Casimir bounds for V₁₀ as a polyhedron of 6 triangles and 5 quadrilaterals

Sites 1, 2, 6, 9 are V³⁺ (s = 1); sites 3, 4, 5, 7, 8, 10 are V⁴⁺ (s = 1/2). H = Σ J Sᵢ·Sⱼ over 19 bonds (model values, cm⁻¹):
J = 60 on 3–4, 3–8, 3–10, 4–5, 4–7, 5–7, 5–10, 7–8, 8–10
J = 40 on 1–4, 1–7, 2–3, 2–8, 5–6, 6–7, 8–9, 9–10
J = −10 on 1–2, 6–9
Bound E₀, the lowest of its 5184 energies, by splitting H into solvable pieces.

Bounds are rounded outwards (lower ones down, upper ones up). Gaps, the slack and its shares come from the printed numbers.

If H is a sum of pieces, E₀ is at least the sum of their lowest eigenvalues. S(A) sums the spins on the sites A, so S(A)² = Σ s(s+1) + 2Σ Sᵢ·Sⱼ. Two such spins of sizes a and b, coupled to c (written a ⊗ b → c), have S(A)·S(B) = [c(c+1) − a(a+1) − b(b+1)]/2. Images are under the 4 symmetries generated by (1 2)(3 4)(5 10)(6 9)(7 8) and (1 9)(2 6)(3 5)(4 10)(7 8).

Minimizing each bond, E₀ ≥ −2×10×1×1 − 8×40×(1/2)×(1 + 1) − 9×60×(1/2)×(1/2 + 1) = −745. That would need S₇·S(1,4,5,6,8) = −2×1 − 3×0.75 = −4.25, below its minimum −2.25.

A star is a site with some of its neighbours. A linear program shares the couplings among stars:
  30 S₇·S(1,4,5,6,8) ≥ −30×(1/2)×(7/2 + 1) = −67.5; likewise S₈·S(2,3,7,9,10)
  10 S₇·S(1,4,5,6) ≥ −10×(1/2)×(3 + 1) = −20; likewise S₈·S(2,3,9,10)
  10 S₃·S(2,4,8) ≥ −10×(1/2)×(2 + 1) = −15; likewise S₄·S(1,3,7), S₅·S(6,7,10) and S₁₀·S(5,8,9)
  20 S₃·S(2,4,10) ≥ −20×(1/2)×(2 + 1) = −30; likewise S₄·S(1,3,5), S₅·S(4,6,10) and S₁₀·S(3,5,9)
  10 S₃·S(2,8,10) ≥ −10×(1/2)×(2 + 1) = −15; likewise S₄·S(1,5,7), S₅·S(4,6,7) and S₁₀·S(3,8,9)
  −10 S₁·S₂ ≥ −10×1×1 = −10; likewise S₆·S₉
Pairs in several pieces get their full J: 20 + 2×10 = 40 on 1–4; 30 + 10 = 40 on 1–7; 2×20 + 2×10 = 60 on 3–4, 3–10; 30 + 3×10 = 60 on 3–8; 2×30 = 60 on 7–8 (and pairs equivalent by symmetry). So E₀ ≥ −2×67.5 − 2×20 − 4×15 − 4×30 − 4×15 − 2×10 = −435. No weights do better: ⟨Sᵢ·Sⱼ⟩ = 1 on 1–2, 6–9; −1 on 1–4, 2–3, 5–6, 9–10; −0.75 on 1–7, 2–8, 6–7, 8–9; −0.25 on 3–4, 3–8, 3–10, 4–5, 4–7, 5–7, 5–10, 7–8, 8–10 obeys all such inequalities at this energy. But it makes S(1,4,7)² = 3.5 + 2×(−1 − 0.75 − 0.25) = −0.5, below its minimum 0.

Adding triangles:
  20 S₇·S(1,4,5,6,8) ≥ −20×(1/2)×(7/2 + 1) = −45; likewise S₈·S(2,3,7,9,10)
  30 S₃·S(2,4,8,10) ≥ −30×(1/2)×(5/2 + 1) = −52.5; likewise S₄·S(1,3,5,7), S₅·S(4,6,7,10) and S₁₀·S(3,5,8,9)
  10 S₇·S(1,6,8) ≥ −10×(1/2)×(5/2 + 1) = −17.5; likewise S₈·S(2,7,9)
  5 S(1,4,7)² ≥ 0; likewise S(2,3,8)², S(5,6,7)² and S(8,9,10)²
  −10 S₁·S₂ ≥ −10×1×1 = −10; likewise S₆·S₉
Pairs in several pieces get their full J: 30 + 10 = 40 on 1–4; 20 + 2×10 = 40 on 1–7; 2×30 = 60 on 3–4, 3–10; 30 + 20 + 10 = 60 on 3–8; 2×20 + 2×10 = 60 on 7–8 (and pairs equivalent by symmetry). Subtract the squares' s(s+1) terms, 40×0.75 + 20×2 = 70. So E₀ ≥ −2×45 − 4×52.5 − 2×17.5 − 2×10 − 70 = −425. Bicliques such as S(1,3)·S(2,4) gain nothing.

Any state's mean energy bounds E₀ from above. A collinear state with 3, 5, 7, 9 down frustrates 1–4, 2–8, 5–7, 6–9, 8–10 and gives −6×20 − 7×15 − 10 + 10 + 2×15 + 2×20 = −155. In a coupled state Sᵢ acts as gᵢS(A) (projection theorem), with g = 1 at first. Joining A to B adds the energy K times the product S(A)·S(B), where K = Σ J gᵢgⱼ over the bonds between them:
  Align S(1,6) to 2: g = 1/2.
  Align S(2,9) to 2: g = 1/2.
  Align S(3,5) to 1: g = 1/2.
  Align S(4,10) to 1: g = 1/2.
  S(1,6) with S₇, 2 ⊗ 1/2 → 3/2: product (3.75 − 6 − 0.75)/2 = −1.5, K = 2×40×(1/2) = 40, energy −60; g scales by (6 − 1.5)/3.75 = 6/5 and −1/5.
  S(3,5) with S(4,10), 1 ⊗ 1 → 0: product (0 − 2 − 2)/2 = −2, K = 4×60×(1/2)×(1/2) = 60, energy −120.
  S(2,9) with S₈, 2 ⊗ 1/2 → 3/2: product (3.75 − 6 − 0.75)/2 = −1.5, K = 2×40×(1/2) = 40, energy −60; g scales by (6 − 1.5)/3.75 = 6/5 and −1/5.
  S(1,6,7) with S(2,8,9), 3/2 ⊗ 3/2 → 3: product (12 − 3.75 − 3.75)/2 = 2.25, K = −2×10×(3/5)×(3/5) + 60×(−1/5)×(−1/5) = −4.8, energy −10.8.
So E₀ ≤ −2×60 − 120 − 10.8 = −250.8, with S = 3 carried by S(1,2,6,7,8,9).

method | certified E₀ | relative gap to −272.51
19 bonds | ≥ −745.00 | 173%
+ 112 stars | ≥ −435.00 | 60%
+ 6 triangles | ≥ −425.00 | 56%
+ 11 bicliques | ≥ −425.00 | 56%
+ mixtures of S(A)², S(B)², S(A)·S(B) (0.4 s) | ≥ −307.51 | 13%
SDP, ⟨O†O⟩ ≥ 0 for O linear in the spins (15 moments, <0.1 s) | ≥ −465.58 | 71%
SDP, O quadratic (232 moments, 0.2 s) | ≥ −287.74 | 5.6%
collinear | ≤ −155.00 | 43%
coupled | ≤ −250.80 | 8.0%
diagonalization (blocks ≤ 276, <0.1 s) | −272.52 to −272.51 | 0

Uncertified ⟨Sᵢ·Sⱼ⟩, averaged over images, in the ground state (coupled state in brackets): 0.065 (0.810) on 1–2, −0.496 (0.000) on 1–4, −0.602 (−0.750) on 1–7, −0.359 (−0.500) on 3–4, −0.010 (0.000) on 3–8, −0.348 (−0.500) on 3–10, −0.136 (0.090) on 7–8. The last split's slack, −272.51 + 425 = 152.49, divides among its pieces by how far their means in that state (from unrounded correlations) exceed their minima:
piece | mean | minimum | share with images
30 S₃·S(2,4,8,10) | −36.4 | −52.5 | 42%
20 S₇·S(1,4,5,6,8) | −27.2 | −45 | 23%
5 S(1,4,7)² | 6.4 | 0 | 17%
−10 S₁·S₂ | −0.7 | −10 | 12%
10 S₇·S(1,6,8) | −13.4 | −17.5 | 5%
Rounding makes the shares total 99%.

Diagonalization finds S = 2 for the ground state, not the coupled state's 3. It puts other total spins, led by 1, above −269.50, so at least 3.01 cm⁻¹ higher.